Where Temple's bound loses for ¹A′, ³A′ and ³A″ in BeHeH⁵⁺ (isosceles triangle with apex angle 120°, R = 0.6 bohr)

Two electrons move in the continuum around fixed nuclei: Be and He are each a distance R from H, at an angle of 120°, where R = 0.6. In atomic units Ĥ = h₁ + h₂ + 1/r₁₂, with h = −∇²/2 − 4/r_Be − 1/r_H − 2/r_He. Energies omit the nuclear repulsion, 2/0.6 + 4/0.6 + 8/1.0392 ≈ 17.698. The point group is Cs, with Be at (0.37, 0, 0), H at (−0.18, −0.24, 0) and He at (−0.66, 0.12, 0). In each of the sectors ¹A′ (totally symmetric), ³A′ and ³A″ (transforming like z), the levels are E₀ ≤ E₁ ≤ …, with each multiplet counted once. How is a trial function's residual spread over kinetic energy, and what does weighting it gain?

Bounds are rounded outwards (lower ones and ρ down, upper ones up), and gaps and percentages come from the printed numbers. Gaps, w and w·m are rounded up, and shares of ‖r‖² down.

Certified lower bounds on the levels of h include −11.734 (1a′), −7.002 (2a′), −4.811 (3a′), −4.660 (1a″), −3.963 (4a′), −2.769 (2a″) and −2.486 (3a″). Their sums bound the levels of Ĥ, as the repulsion is positive. Bazley's projection, 1/r₁₂ ≥ (Q r₁₂ Q)⁻¹ with Q spanned by the pairs of 36 orbitals, restores part of it:

sector | some low configurations without repulsion | Bazley's E₀ ≥ | Bazley's E₁ ≥
¹A′ | (1a′)² −23.468, 1a′ 2a′ −18.736, 1a′ 3a′ −16.545 | −21.363 | −17.446
³A′ | 1a′ 2a′ −18.736, 1a′ 3a′ −16.545, 1a′ 4a′ −15.697 | −17.711 | −15.524
³A″ | 1a′ 1a″ −16.394, 1a′ 2a″ −14.503, 1a′ 3a″ −14.220 | −15.387 | −13.817

For a normalized ψ of K symmetrized correlated Gaussians, λ = ⟨Ĥ⟩ is an upper bound and r = (Ĥ − λ)ψ is the residual. If λ < ρ ≤ E₁, then (Ĥ − E₀)(Ĥ − ρ) ≥ 0, which gives Temple's E₀ ≥ λ − ‖r‖²/(ρ − λ). Even with half its kinetic energy, h is certified to stay above −21. So with T the electrons' kinetic energy and any s > 0, Ĥ + c ≥ (T + s)/2 for c = 42 + s/2. Dividing the product by Ĥ + c discounts the residual's short wavelengths, and gives the weighted bound E₀ ≥ λ − μ(ρ + c)/(ρ − λ) for a certified μ ≥ 2⟨r|(T + s)⁻¹|r⟩. Both norms are rounded up far enough to cover the rounding of λ.

Both norms come from m(t) = ⟨r|exp(−tT)|r⟩, in which kinetic energies above about 1/t are damped: ‖r‖² = m(0), and μ must be at least 2∫exp(−st)m(t)dt over t > 0. That integrand is convex, so trapezoids overestimate it, and any μ ≥ Σ w·m will do. The weight w is exp(−st) times the lengths of the intervals beside t, with 2/s for the unbounded one. Each sector's first table has m for several bases, and that sum for the largest, all rounded up. Its second compares some smaller bases' gaps with their error, estimated by the height δ of their λ above the best one.

¹A′ has ρ = −17.446, s = 10 and c = 47:

t | m, K = 16 | m, K = 64 | m, K = 256 | w | w·m
0 | 27.7 | 5.18 | 1.05 | 1.00×10⁻⁶ | 1.05×10⁻⁶
1×10⁻⁶ | not computed | not computed | 0.0262 | 5.00×10⁻⁶ | 1.31×10⁻⁷
5×10⁻⁶ | not computed | 0.752 | 0.00827 | 1.90×10⁻⁵ | 1.58×10⁻⁷
2×10⁻⁵ | not computed | 0.381 | 0.00344 | 9.50×10⁻⁵ | 3.27×10⁻⁷
0.0001 | 4.71 | 0.138 | 0.00145 | 0.000480 | 6.96×10⁻⁷
0.0005 | 1.83 | 0.0365 | 0.000529 | 0.00190 | 1.01×10⁻⁶
0.002 | 0.731 | 0.0119 | 0.000185 | 0.00932 | 1.73×10⁻⁶
0.01 | 0.147 | 0.00277 | 3.90×10⁻⁵ | 0.0435 | 1.70×10⁻⁶
0.05 | 0.0215 | 0.000318 | 3.87×10⁻⁶ | 0.116 | 4.49×10⁻⁷
0.2 | 0.00264 | 3.49×10⁻⁵ | 2.79×10⁻⁷ | 0.0474 | 1.33×10⁻⁸

The sum is at most 7.27×10⁻⁶. With μ = 7.27×10⁻⁶ and λ = −21.1462271 the gap is 7.27×10⁻⁶·29.554/3.7002271 ≤ 0.0000581, against Temple's 1.05/3.7002271 ≤ 0.284. So E₀ ∈ [−21.1462852, −21.1462271].

K | λ | δ | ‖r‖² | μ | Temple gap/δ | weighted gap/δ
4 | −20.965 | 0.181 | 79.8 | 0.331 | 125 | 15
8 | −21.098 | 0.0482 | 54.1 | 0.105 | 307 | 18
16 | −21.136 | 0.0102 | 27.7 | 0.0244 | 736 | 19
32 | −21.1446 | 0.00163 | 12.3 | 0.00392 | 2040 | 19
64 | −21.14604 | 0.000187 | 5.18 | 0.000482 | 7487 | 21

³A′ has ρ = −15.524, s = 10 and c = 47:

t | m, K = 16 | m, K = 64 | m, K = 256 | w | w·m
0 | 25.9 | 6.44 | 0.894 | 1.00×10⁻⁶ | 8.94×10⁻⁷
1×10⁻⁶ | not computed | not computed | 0.0552 | 5.00×10⁻⁶ | 2.76×10⁻⁷
5×10⁻⁶ | not computed | not computed | 0.0194 | 1.90×10⁻⁵ | 3.69×10⁻⁷
2×10⁻⁵ | not computed | 0.806 | 0.00753 | 9.50×10⁻⁵ | 7.16×10⁻⁷
0.0001 | 6.90 | 0.289 | 0.00269 | 0.000480 | 1.30×10⁻⁶
0.0005 | 2.77 | 0.0843 | 0.00102 | 0.00190 | 1.94×10⁻⁶
0.002 | 1.21 | 0.0289 | 0.000422 | 0.00932 | 3.94×10⁻⁶
0.01 | 0.306 | 0.00584 | 0.000113 | 0.0435 | 4.92×10⁻⁶
0.05 | 0.0424 | 0.000770 | 1.48×10⁻⁵ | 0.116 | 1.72×10⁻⁶
0.2 | 0.00485 | 8.18×10⁻⁵ | 1.86×10⁻⁶ | 0.0474 | 8.82×10⁻⁸

The sum is at most 1.62×10⁻⁵. With μ = 1.62×10⁻⁵ and λ = −17.660339 the gap is 1.62×10⁻⁵·31.476/2.136339 ≤ 0.000239, against Temple's 0.894/2.136339 ≤ 0.419. So E₀ ∈ [−17.660578, −17.660339].

K | λ | δ | ‖r‖² | μ | Temple gap/δ | weighted gap/δ
1 | −16.122 | 1.54 | 93.1 | 2.28 | 101 | 78
2 | −17.090 | 0.570 | 88.4 | 0.866 | 99 | 31
4 | −17.412 | 0.248 | 62.8 | 0.334 | 134 | 22
8 | −17.575 | 0.0853 | 47.2 | 0.161 | 270 | 29
16 | −17.639 | 0.0213 | 25.9 | 0.0409 | 575 | 29

³A″ has ρ = −13.817, s = 10 and c = 47:

t | m, K = 16 | m, K = 64 | m, K = 256 | w | w·m
0 | 16.4 | 3.66 | 1.39 | 1.00×10⁻⁶ | 1.39×10⁻⁶
1×10⁻⁶ | not computed | not computed | 0.109 | 5.00×10⁻⁶ | 5.45×10⁻⁷
5×10⁻⁶ | not computed | not computed | 0.0256 | 1.90×10⁻⁵ | 4.87×10⁻⁷
2×10⁻⁵ | not computed | 0.248 | 0.0103 | 9.50×10⁻⁵ | 9.79×10⁻⁷
0.0001 | 2.81 | 0.101 | 0.00437 | 0.000480 | 2.10×10⁻⁶
0.0005 | 1.18 | 0.0356 | 0.00167 | 0.00190 | 3.18×10⁻⁶
0.002 | 0.519 | 0.0148 | 0.000749 | 0.00932 | 6.99×10⁻⁶
0.01 | 0.137 | 0.00452 | 0.000243 | 0.0435 | 1.06×10⁻⁵
0.05 | 0.0218 | 0.000684 | 4.07×10⁻⁵ | 0.116 | 4.73×10⁻⁶
0.2 | 0.00269 | 7.95×10⁻⁵ | 4.78×10⁻⁶ | 0.0474 | 2.27×10⁻⁷

The sum is at most 3.13×10⁻⁵. With μ = 3.13×10⁻⁵ and λ = −15.348854 the gap is 3.13×10⁻⁵·33.183/1.531854 ≤ 0.000679, against Temple's 1.39/1.531854 ≤ 0.908. So E₀ ∈ [−15.349533, −15.348854].

K | λ | δ | ‖r‖² | μ | Temple gap/δ | weighted gap/δ
1 | −14.059 | 1.29 | 67.3 | 1.80 | 216 | 191
2 | −14.964 | 0.385 | 69.6 | 0.582 | 158 | 44
4 | −15.208 | 0.141 | 49.3 | 0.216 | 251 | 37
8 | −15.307 | 0.0419 | 31.6 | 0.0721 | 506 | 38
32 | −15.3473 | 0.00155 | 7.88 | 0.00316 | 3322 | 44

At most 2.72 m(t) of ‖r‖² can lie at kinetic energies T < 1/t, so the rest lies higher. That share is shown for the largest basis, using a lower bound on its ‖r‖². The table also gives the factors by which the error and the two norms fall as K grows, and the enclosure's width relative to the ionization energy (the ion's ground energy, from a separate trial function, less this level's upper bound: −11.719 + 21.146 = 9.427 for ¹A′, −11.719 + 17.660 = 5.941 for ³A′, −11.719 + 15.348 = 3.629 for ³A″).

sector | share of ‖r‖² | K | δ falls by | μ by | ‖r‖² by | width | seconds for the largest basis
¹A′ | 1 − 2.72·0.0262/1.04 ≥ 93% at T > 1000000 | 16 → 64 | 55 | 51 | 5.3 | 0.00062% | 30
³A′ | 1 − 2.72·0.0552/0.893 ≥ 83% at T > 1000000 | 4 → 16 | 12 | 8.2 | 2.4 | 0.0040% | 30
³A″ | 1 − 2.72·0.109/1.38 ≥ 78% at T > 1000000 | 4 → 32 | 91 | 68 | 6.3 | 0.019% | 50